Torsional levels of acetophenone

Let φ be the O–C–C–C dihedral angle of acetophenone (SMILES CC(=O)c1ccccc1). In cm⁻¹, on 2π-periodic functions,

H = −F d²/dφ² + V, F = 0.532, V = 857 − 927 cos 2φ + 70 cos 4φ.

V was fitted to MP2/def2-TZVP energies along a relaxed scan (rms error 6 cm⁻¹), and F to the inverse reduced moment of inertia; the rounded numbers define H. Let E₀ < E₁ < … be the levels whose states are even in φ and have period π. Bound the ground level E₀ and the spacings above it, and find what they prove about the shape of acetophenone. All claims are about this model, not about experiment.

Bounds, including derived ones, the tabulated min U and any figure marked "at least" or "at most", are rounded outwards (lower ones down, upper ones up). Percentages come from the printed numbers.

Between 0° and 90°, V peaks at 90° (1854.0). The well at 0° has V = 0.0000 and V″ = 2588.000, so its harmonic quantum is √(2·0.532·2588.000) = 52.4751 and its harmonic ground level 26.2376.

For any S(φ), Barta's inequality with exp S gives E₀ ≥ min U, where U = V − 0.532(S″ + S′²). A cosine series S makes U a polynomial in cos 2φ, whose minimum is checked by Sturm's theorem.

S = 12.26 cos 2φ gives U ≈ 697.073 − 900.911 cos 2φ + 229.927 cos 4φ, with the minimum 25.897 at 6°.

S = 16.754 cos 2φ − 1.10285 cos 4φ gives a U with the minima 26.26505 at 0° and 26.26509 at 10°.

S = 18.563977 cos 2φ − 1.8302042 cos 4φ + 0.12253 cos 6φ gives a U with the minima 26.272054 at 4° and 26.272057 at 13°.

cosines in S | best min U found | distance to the upper bound 26.272297, relative to the zero-point energy 26.3 | time
1 | 25.89 | 1.5% | 80 ms
2 | 26.2650 | 0.028% | 100 ms
3 | 26.27205 | 0.00094% | 200 ms

Excited levels need another argument. Keep cos mφ for even m ≤ M. Within the omitted waves H ≥ 0.532m², and only the first 2 of them couple back, so a finite matrix bounds every level from below. That floor passes E₁ only from m ≈ √(131.6/0.532) = 15.7. The upper ends are Ritz values, and the results after this table use M = 48. Rows that would repeat the one above are left out.

M | E₀ | E₁ | time
8 | [−187, 40] | [52, 316] | 6 ms
16 | [−74, 27] | [27, 143] | 6 ms
24 | [26.2704, 26.2726] | [106, 132] | 9 ms
32 | [26.272296, 26.272297] | [131.583014, 131.583091] | 10 ms
40 | [26.272296, 26.272297] | [131.583069, 131.583070] | 10 ms

In this table Barta's bound with 3 cosines is passed at M = 32. The lowest harmonic level, 26.2376, is too low by at least 0.034.

With E₁ in [131.583069, 131.583070], the spacing E₁ − E₀ is 105.31 to 105.32. The same truncation works in the other sectors, where the bounds are subtracted before rounding. Among sin mφ with even m, the lowest level is 52.604 to 52.605 above E₀. Among cos mφ with odd m, the lowest level is at most 1×10⁻⁹ above E₀. Among sin mφ with odd m, the lowest level is 52.604 to 52.605 above E₀. E₀ is about 1827.7 below the lowest peak, at 90°.

Gaps and ratios use the printed bounds unless stated. Intermediate decimals and uncertified values are each rounded from full precision, but the harmonic levels use the printed ones.